Casimir bounds for spins 1/2 and 1 on a 12-site fragment of the body-centred cubic lattice

Sites 1, 12 have spin s = 1; sites 2…11 have spin s = 1/2. H = Σ J Sᵢ·Sⱼ over 18 bonds:
J = 3 on 2–3, 2–4, 2–5, 3–6, 3–7, 4–7, 5–6, 5–7, 6–8, 6–9, 6–10, 7–8, 7–10, 8–11, 9–11, 10–11
J = 2 on 1–4, 9–12
Bound E₀, the lowest of its 9216 energies, by splitting H into solvable pieces.

Bounds are rounded outwards (lower ones down, upper ones up). Gaps, the slack and its shares come from the printed numbers.

If H is a sum of pieces, E₀ is at least the sum of their lowest eigenvalues. S(A) sums the spins on the sites A, so S(A)² = Σ s(s+1) + 2Σ Sᵢ·Sⱼ. Two such spins of sizes a and b, coupled to c (written a ⊗ b → c), have S(A)·S(B) = [c(c+1) − a(a+1) − b(b+1)]/2. Images are under the 8 symmetries generated by (8 10), (3 5) and (1 12)(2 11)(3 8)(4 9)(5 10)(6 7).

Minimizing each bond, E₀ ≥ −2×2×(1/2)×(1 + 1) − 16×3×(1/2)×(1/2 + 1) = −40. That would need S₆·S(3,5,8,9,10) = −5×0.75 = −3.75, below its minimum −1.75.

A star is a site with some of its neighbours. A linear program shares the couplings among stars:
  3 S₆·S(3,5,8,9,10) ≥ −3×(1/2)×(5/2 + 1) = −5.25; likewise S₇·S(3,4,5,8,10)
  3 S₂·S(3,4,5) ≥ −3×(1/2)×(3/2 + 1) = −3.75; likewise S₁₁·S(8,9,10)
  2 S₁·S₄ ≥ −2×(1/2)×(1 + 1) = −2; likewise S₉·S₁₂
So E₀ ≥ −2×5.25 − 2×3.75 − 2×2 = −22. Bicliques such as S(6,7)·S(3,5,8,10) gain nothing.

Any state's mean energy bounds E₀ from above. A collinear state with 3, 4, 5, 8, 9, 10 down satisfies every bond and gives −2×1 − 16×0.75 = −14. In a coupled state Sᵢ acts as gᵢS(A) (projection theorem), with g = 1 at first. Joining A to B adds the energy K times the product S(A)·S(B), where K = Σ J gᵢgⱼ over the bonds between them:
  Align S(1,2,7) to 2: g = 1/4 for s = 1/2 and 1/2 for s = 1.
  Align S(3,5) to 1: g = 1/2.
  Align S(8,10) to 1: g = 1/2.
  S(1,2,7) with S₄, 2 ⊗ 1/2 → 3/2: product (3.75 − 6 − 0.75)/2 = −1.5, K = 2×(1/2) + 2×3×(1/4) = 2.5, energy −3.75; g scales by (6 − 1.5)/3.75 = 6/5 and −1/5.
  S(1,2,4,7) with S₆, 3/2 ⊗ 1/2 → 2: product (6 − 3.75 − 0.75)/2 = 0.75, K = 0, energy 0; g scales by (3.75 + 0.75)/6 = 3/4 and 1/4.
  S(1,2,4,6,7) with S(3,5), 2 ⊗ 1 → 1: product (2 − 6 − 2)/2 = −3, K = 4×3×(9/40)×(1/2) + 2×3×(1/4)×(1/2) = 2.1, energy −6.3; g scales by (6 − 3)/2 = 3/2 and −1/2.
  S(1…7) with S₁₁, 1 ⊗ 1/2 → 3/2: product (3.75 − 2 − 0.75)/2 = 0.5, K = 0, energy 0; g scales by (2 + 0.5)/3.75 = 2/3 and 1/3.
  S(1…7,11) with S(8,10), 3/2 ⊗ 1 → 1/2: product (0.75 − 3.75 − 2)/2 = −2.5, K = 2×3×(1/4)×(1/2) + 2×3×(9/40)×(1/2) + 2×3×(1/3)×(1/2) = 2.425, energy −6.0625; g scales by (3.75 − 2.5)/0.75 = 5/3 and −2/3.
  S(1…8,10,11) with S₁₂, 1/2 ⊗ 1 → 3/2: product (3.75 − 0.75 − 2)/2 = 0.5, K = 0, energy 0; g scales by (0.75 + 0.5)/3.75 = 1/3 and 2/3.
  S(1…8,10,11,12) with S₉, 3/2 ⊗ 1/2 → 1: product (2 − 3.75 − 0.75)/2 = −1.25, K = 3×(5/36) + 3×(5/27) + 2×(2/3) = 83/36, energy −415/144.
So E₀ ≤ −3.75 − 6.3 − 6.0625 − 415/144 = −3419/180, with S = 1.

method | certified E₀ | relative gap to −20.245
18 bonds | ≥ −40.000 | 97.6%
+ 84 stars | ≥ −22.000 | 8.7%
+ 23 bicliques | ≥ −22.000 | 8.7%
+ mixtures of S(A)², S(B)², S(A)·S(B) on pairs, ≤ 6 connected sites, stars or bicliques (0.2 s) | ≥ −22.000 | 8.7%
SDP, ⟨O†O⟩ ≥ 0 for O linear in the spins (26 moments, <0.1 s) | ≥ −40.899 | 102%
SDP, O quadratic (469 moments, 0.4 s) | ≥ −20.404 | 0.79%
collinear | ≤ −14.000 | 31%
coupled | ≤ −18.994 | 6.2%
diagonalization (blocks ≤ 526, 0.2 s) | −20.246 to −20.245 | 0

Uncertified ⟨Sᵢ·Sⱼ⟩, averaged over images, in the ground state (coupled state in brackets): −0.824 (−0.792) on 1–4, −0.432 (−0.377) on 2–3, −0.311 (−0.303) on 2–4, −0.339 (−0.328) on 3–6, −0.353 (−0.325) on 3–7, −0.265 (−0.274) on 4–7. The last split's slack, −20.245 + 22 = 1.755, divides among its pieces by how far their means in that state (from unrounded correlations) exceed their minima:
piece | mean | minimum | share with images
2 S₁·S₄ | −1.648 | −2 | 40%
3 S₆·S(3,5,8,9,10) | −4.948 | −5.25 | 34%
3 S₂·S(3,4,5) | −3.527 | −3.75 | 25%
Rounding makes the shares total 99%.

Diagonalization finds S = 1 for the ground state. It puts other total spins, led by 0, above −20.004, so at least 0.241 higher.